Whole electrons as constraints: BS₂⁻ as the B–S1 bond stretches, (6e, 6o)

The model geometry is linear, with these bond lengths in Å: each B–S 1.68. From there B–S1 is set to r = 1.68, 3.4, 4.2 and 5.4 Å, the pieces moving rigidly. At each point H is the Coulomb Hamiltonian of 6 electrons in the 6 active orbitals of a ¹A₁ CASSCF/cc-pVDZ solution, with 16 inner orbitals (10 a₁, 3 b₁, 3 b₂) kept full. This finite model is defined by its integrals in double precision, and its lower bounds say nothing about the continuum.

The active orbitals are rotated to diagonalize their Löwdin population on one side of the bond, A (S1), assigned to A if that exceeds ½, and made natural within each side. At 5.4 Å, A has orbital 1 of these (C2v labels):
1 (a₁): S1 3pσ
2 (b₁): π(B–S2); S2 3p 75%, B 2p 24%
3 (b₂): π(B–S2); S2 3p 75%, B 2p 24%
4 (a₁): σ on B; B 2s 48%, B 2p 47%
5 (b₁): π*(B–S2); B 2p 72%, S2 3p 24%
6 (b₂): π*(B–S2); B 2p 72%, S2 3p 24%

E(r) is H's lowest singlet eigenvalue, in millihartree (mEh) from −819.918 hartree, and the stretching energy is E(5.4 Å) − E(1.68 Å). Do the density-matrix lower bounds share out fractions of an electron, and what does it buy to forbid that?

Energy bounds are rounded outwards (lower ones down, upper ones up). The gaps and percentages that follow come from the printed numbers.

⟨H⟩ is linear in the one- and two-electron density matrices (the moments), so its minimum under conditions that every state obeys is a lower bound, here certified in interval arithmetic. The minimizing moments are called the optimum. With annihilators a, occupations n = a†a and their total N, ⟨B†B⟩ ≥ 0 for any linear combination B of monomials aa (D), a†a† (Q) or a†a (G). For aaa (T1) or a†aa (T2), the three-electron terms cancel in ⟨B†B + BB†⟩ ≥ 0. The moments are spin-invariant, and obey the sum rules ⟨X(N − 6)⟩ = ⟨XS_z⟩ = 0 for X = 1 or a†a.

A count K, meaning a sum of occupations with integer coefficients, has integer eigenvalues, so ⟨(K − j)(K − j − 1)⟩ ≥ 0 for every whole j. This cut is linear in the moments. It says that if ⟨K⟩ has the fractional part f, then K's variance is at least f(1 − f), where G only asks for 0.

Full CI gives a numerically exact trial state Ψ, and a stretching energy of 201.591 mEh. Each lower bound below is followed by its gap to the trial energy, as a share of that. N_A counts the active electrons on A, and is listed by its mean and variance (rounded and uncertified).
r | E ≤ | N_A in Ψ | E ≥ by DQG | its N_A | E ≥ by DQG+T1+T2 | its N_A
1.68 Å | 0.076 | 1.169, 0.415 | −1.385 (0.72%) | 1.168, 0.414 | −0.006 (0.041%) | 1.169, 0.415
3.4 Å | 172.467 | 0.840, 0.154 | 165.70 (3.4%) | 0.834, 0.157 | 171.985 (0.24%) | 0.841, 0.153
4.2 Å | 194.152 | 0.955, 0.045 | 187.73 (3.2%) | 0.946, 0.052 | 193.381 (0.38%) | 0.955, 0.044
5.4 Å | 201.667 | 0.998, 0.002 | 195.49 (3.1%) | 0.995, 0.005 | 200.765 (0.45%) | 0.998, 0.002
At 5.4 Å neither optimum clearly breaks the cut for N_A, but other counts can still be too sharp.

At 5.4 Å, Ψ has the leading weights |122100⟩ 0.930, |111111⟩ 0.021, |102120⟩ 0.014, |120102⟩ 0.014 (digits are occupations), and the mean occupations 1.00, 1.94, 1.94, 1.00, 0.06, 0.06. The DQG optimum has 1.00, 1.93, 1.93, 1.01, 0.07, 0.07. A search over coefficients 0 and ±1 now adds, at first one at a time, cuts that are violated by over 0.001 (n with no arrow counts both spins). Each line describes the optimum under the cuts above it, only the first few are shown, and a sum marked ≈ was taken before rounding. From DQG, each line's cut is the best of up to six tried.

From DQG, where E ≥ 195.49:
K = n₁ + n₂↑ + n₃↑ − n₄ has the mean 0.995 + 0.964 + 0.964 − 1.005 ≈ 1.918 and, from its terms' variances and covariances, the variance 0.005 + 0.035 + 0.035 + 0.005 + 2(−0.007 − 0.007 + 0.005 + 0.004 − 0.007 − 0.007) ≈ 0.043, below 0.918×0.082 = 0.075 (in Ψ, 1.935 and 0.074). Imposing ⟨(K − 1)(K − 2)⟩ ≥ 0 gives E ≥ 195.68, with 3.1% of the gap closed.
K = n₁ − n₅↑ has the mean 0.9602 and the variance 0.0332, below 0.9602×0.0398 = 0.0382 (in Ψ, 0.9676 and 0.0314). Imposing ⟨K(K − 1)⟩ ≥ 0 gives E ≥ 195.74, with 4.0% of the gap closed so far.
K = n₂ + n₃↓ + n₄ + n₅ + n₆ − n₁ has the mean 3.043 and the variance 0.031, below 0.043×0.957 = 0.041 (in Ψ, 3.034 and 0.037). Imposing ⟨(K − 3)(K − 4)⟩ ≥ 0 gives E ≥ 195.83, with 5.5% of the gap closed so far.
K = n₁ − n₆↑ has the mean 0.9606 and the variance 0.0339, below 0.9606×0.0394 = 0.0378 (in Ψ, 0.9676 and 0.0314). Imposing ⟨K(K − 1)⟩ ≥ 0 gives E ≥ 195.91, with 6.8% of the gap closed so far.

At 3.4 Å, the orbitals are 1 [S1 3pσ, a₁], 2 [π(B–S2), b₁], 3 [π(B–S2), b₂], 4 [σ on B, a₁], 5 [π*(B–S2), b₁] and 6 [π*(B–S2), b₂], with the first on A. Ψ has the leading weights |122100⟩ 0.772, |022200⟩ 0.162, |111111⟩ 0.016, |102120⟩ 0.010, and the mean occupations 0.84, 1.95, 1.95, 1.16, 0.05, 0.05. The DQG optimum has 0.83, 1.94, 1.94, 1.17, 0.06, 0.06.

From DQG, where E ≥ 165.70:
K = n₁ + n₄ + n₆↑ has the mean 2.0309 and the variance 0.0240, below 0.0309×0.9691 = 0.0299 (in Ψ, 2.0243 and 0.0268). Imposing ⟨(K − 2)(K − 3)⟩ ≥ 0 gives E ≥ 165.76, with 0.9% of the gap closed.
K = n₁ + n₄ + n₅↑ has the mean 2.0294 and the variance 0.0245, below 0.0294×0.9706 = 0.0285 (in Ψ, 2.0243 and 0.0268). Imposing ⟨(K − 2)(K − 3)⟩ ≥ 0 gives E ≥ 165.80, with 1.5% of the gap closed so far.

The lower bounds after up to 44 such cuts each (at most 12 a round), with the share of each gap that the cut for N_A alone closes, and that all of them close (– if the search found none violated by over 0.001 at the start, or there was no gap):
r | DQG and cuts | N_A alone | all cuts | DQG+T1+T2 and cuts | N_A alone | all cuts
1.68 Å | −1.265 (0.67%) | – | 8.2% | −0.006 (0.041%) | – | –
3.4 Å | 165.81 (3.3%) | – | 1.6% | 171.985 (0.24%) | – | –
4.2 Å | 188.11 (3.0%) | – | 5.9% | 193.381 (0.38%) | – | –
5.4 Å | 195.91 (2.9%) | – | 6.8% | 200.765 (0.45%) | – | –

At 5.4 Å, DQG with cuts (4.8 s, the whole search included) is still looser than DQG+T1+T2 without (0.7 s). In this orbital space the stretching energy is at least 195.49 − 0.076 = 195.414 mEh by DQG, and at least 200.765 − 0.076 = 200.689 by DQG+T1+T2.